Weighted cluster bounds for the Hubbard model on the zigzag ladder at n = 1

Spin-½ electrons move on an infinite one-dimensional lattice. The bonds are of two types:
  α (first neighbours): j–(j+1), with t = 1
  β (second neighbours): j–(j+2), with t = 0.8
Each site has four bonds.

  H = −Σ_bonds t T_ij + Σ_sites U d_i,

with T_ij = Σ_σ (c†_iσ c_jσ + h.c.), n_i = n_i↑ + n_i↓ and d_i = n_i↑ n_i↓. Here U = 4. There is n = 1 electron per site, and e is the ground-state energy per site. How well do clusters of 2 to 8 sites, and stars, bound e from below?

Bounds are rounded outwards (lower ones down, upper ones up), and levels are rounded down unless marked “about”. Unless stated otherwise, gaps and percentages come from the printed numbers.

Single bonds. Sharing each site's terms equally among its bonds writes H as a sum of two-site operators h.
  α, 1 per cell: h = −T_12 + (d_1 + d_2). Its covalent and even ionic singlets form [[0, −2], [−2, 1]]. With N = 0 to 4 electrons the lowest levels are 0, −1, 0.5 − 0.5√17 ≥ −1.5616, 0 and 2.
  β, 1 per cell: h = −0.8 T_12 + (d_1 + d_2). Its covalent and even ionic singlets form [[0, −1.6], [−1.6, 1]]. The levels are 0, −0.8, 0.5 − 0.1√281 ≥ −1.1764, 0.2 and 2.
The minima add, so e ≥ −1.5616 − 1.1764 = −2.7380.

Stars. Give each site its own terms, with μ = 2, and half of each of its bonds. Its neighbours then enter through a single orbital 2, with hopping ½√(Σt²).
  Σt² = 2 × 1² + 2 × 0.8², so h = −√0.82 T_12 + 4 d_1 − 2 n_1, with lowest levels 0, −1 − 0.1√182 ≥ −2.3491, −1 − 0.2√107 ≥ −3.0689, −1 − 0.1√182 ≥ −2.3491 and 0 for N = 0 to 4.
So e ≥ −3.0689 + 2 = −1.0689.

Upper bounds come from trial states. Uncorrelated sites, filled at random so as to minimize just the on-site terms, have energy 0. A Hartree–Fock state in a quadrupled cell (local spins up to 0.35, hardly any net spin) gives e ≤ −0.5335. Matrix-product states of bond dimension 16, 40 and 100 give e ≤ −0.6169, −0.6347 and −0.6415. A gap is the distance from a lower bound to −0.6415, relative to the energy 0.6415 gained over the uncorrelated sites.

Anderson's clusters. Averaging a ground state over the lattice's symmetries keeps its energy and gives equivalent terms equal means. So if a cluster operator h has the same total coefficient, for each type of term, as one cell of H − μ Σ n_i, then e − μ = ⟨h⟩, which is at least the lowest level λ of h over all sectors of particle number and Sᶻ. Each bound has its own best μ, and a cluster's means refer to a mixture of the lowest states of h with the right density. The table gives the lower bound on e when each total is shared equally, and when the shares are optimized.
row | sites | shape | bonds | largest sector | equal weights | optimized | gap | seconds
(a) | 0 1 2 | triangle | 2α 1β | 9 | −1.3304 | −1.1603 | 81% | <0.1
(b) | 0 1 2 3 | two triangles | 3α 2β | 36 | −1.0230 | −1.0093 | 57% | <0.1
(c) | 0 1 2 3 4 | three triangles | 4α 3β | 100 | −0.9173 | −0.8318 | 30% | 0.2
(d) | 0 1 2 3 4 5 | four triangles | 5α 4β | 400 | −0.8358 | −0.7685 | 20% | 0.5
(e) | 0 1 2 3 4 5 6 | five triangles | 6α 5β | 1225 | −0.8067 | −0.7358 | 15% | 2
(f) | 0 1 2 3 4 5 6 7 | six triangles | 7α 6β | 4900 | −0.7972 | −0.7260 | 13% | 11
Optimized, (d) with 6 sites beats every equal-weight row.

Number the sites as listed, from 1. Row (a) has bonds α 12 23, β 13. Its optimized weights, at μ = 3.59, round to
  h = −(T_12 + T_23)/2 − 0.8 T_13 + 3.97(d_1 + d_3)/2 + 0.03 d_2 − 3.34(n_1 + n_3)/2 − 0.25 n_2.
With 0, 1, 2, … electrons the lowest levels are about 0.00, −2.68, −4.750, −4.751, −4.749, −4.30, −3.18. The proved minimum gives e ≥ −4.7508 + 3.59 = −1.1608. A separate certificate, not shown, has less rounded coefficients, and its own minimum over all particle numbers gives −1.1603.

Row (c) has bonds α 12 23 34 45, β 13 24 35. Its optimized weights, at μ = 2.33, round to
  h = −0.29(T_12 + T_45)/2 − 0.71(T_23 + T_34)/2 − 0.49(T_13 + T_35)/2 − 0.31 T_24 + 0.73(d_1 + d_5)/2 + 1.68(d_2 + d_4)/2 + 1.59 d_3 − 0.31(n_1 + n_5)/2 − 1.05(n_2 + n_4)/2 − 0.97 n_3.
The levels are about 0.00, −1.50, −2.68, −2.93, −3.137, −3.162, −3.127, −2.73, −2.31, −1.64, −0.66. The proved minimum gives e ≥ −3.1620 + 2.33 = −0.8320. A separate certificate with less rounded coefficients gives −0.8318.

Row (d) has bonds α 12 23 34 45 56, β 13 24 35 46. Its optimized weights, at μ = 2.33, round to
  h = −0.21(T_12 + T_56)/2 − 0.48(T_23 + T_45)/2 − 0.31 T_34 − 0.31(T_13 + T_46)/2 − 0.49(T_24 + T_35)/2 + 0.36(d_1 + d_6)/2 + 1.24(d_2 + d_5)/2 + 2.4(d_3 + d_4)/2 − 0.21(n_1 + n_6)/2 − 0.67(n_2 + n_5)/2 − 1.45(n_3 + n_4)/2.
The levels are about 0.00, −1.31, −2.39, −2.73, −3.01, −3.092, −3.100, −3.064, −2.97, −2.64, −2.19, −1.48, −0.66. The proved minimum gives e ≥ −3.0998 + 2.33 = −0.7698. A separate certificate with less rounded coefficients gives −0.7685.

Row (e) has bonds α 12 23 34 45 56 67, β 13 24 35 46 57. In its certificate, at μ = 2.5, h is the sum over rows of the coefficient times the average of the operators.
operators | equal share | mean at equal shares (uncertified) | optimized coefficient, rounded
T_ij on α bonds, total −1:
  T_12, T_67 | 1/3 | 1.16 | −0.16
  T_23, T_56 | 1/3 | 0.68 | −0.32
  T_34, T_45 | 1/3 | 0.71 | −0.52
T_ij on β bonds, total −0.8:
  T_13, T_57 | 2/5 | 0.58 | −0.22
  T_24, T_46 | 2/5 | 0.55 | −0.36
  T_35 | 1/5 | 0.94 | −0.22
d_i, total 4:
  d_1, d_7 | 2/7 | 0.14 | 0.32
  d_2, d_6 | 2/7 | 0.12 | 0.83
  d_3, d_5 | 2/7 | 0.14 | 1.81
  d_4 | 1/7 | 0.17 | 1.04
n_i, total −2.5:
  n_1, n_7 | 2/7 | 1.05 | −0.18
  n_2, n_6 | 2/7 | 0.97 | −0.55
  n_3, n_5 | 2/7 | 0.96 | −1.14
  n_4 | 1/7 | 1.05 | −0.63
The levels are about 0.00, −1.19, −2.19, −2.62, −2.99, −3.11, −3.211, −3.236, −3.232, −3.14, −3.00, −2.69, −2.32, −1.70, −1.00. The proved minimum gives e ≥ −3.2359 + 2.5 = −0.7359. A separate certificate with less rounded coefficients gives −0.7358. Equal weights let ⟨T_12⟩ exceed ⟨T_23⟩ by 0.48, and the optimum brings both to about 0.64.

Reweighting (e) gains 0.0709, or 43% of its gap at equal weights. By the unrounded bounds of separate runs, reweighting only T_ij gives 22% of that gain, only n_i gives 4% and only d_i gives 3%. Reweighting all but T_ij gives 15%, all but n_i gives 25% and all but d_i gives 37%.

The gap 0.0943 of (e) splits among the terms of H by the difference of their uncertified means:
term | coefficient per site | mean in the bound | in the best trial state | part of the gap
T_ij on α bonds | −1 | 0.643 | 0.690 | −0.047
T_ij on β bonds | −0.8 | 0.816 | 0.600 | 0.173
d_i | 4 | 0.140 | 0.132 | −0.032

Result: −0.7260 ≤ e ≤ −0.6415, a gap of 13%. The lower bound comes from row (f), by a separate certificate that is not shown. The best mean-field energy found, −0.5335, is too high by 0.1080 to 0.1925.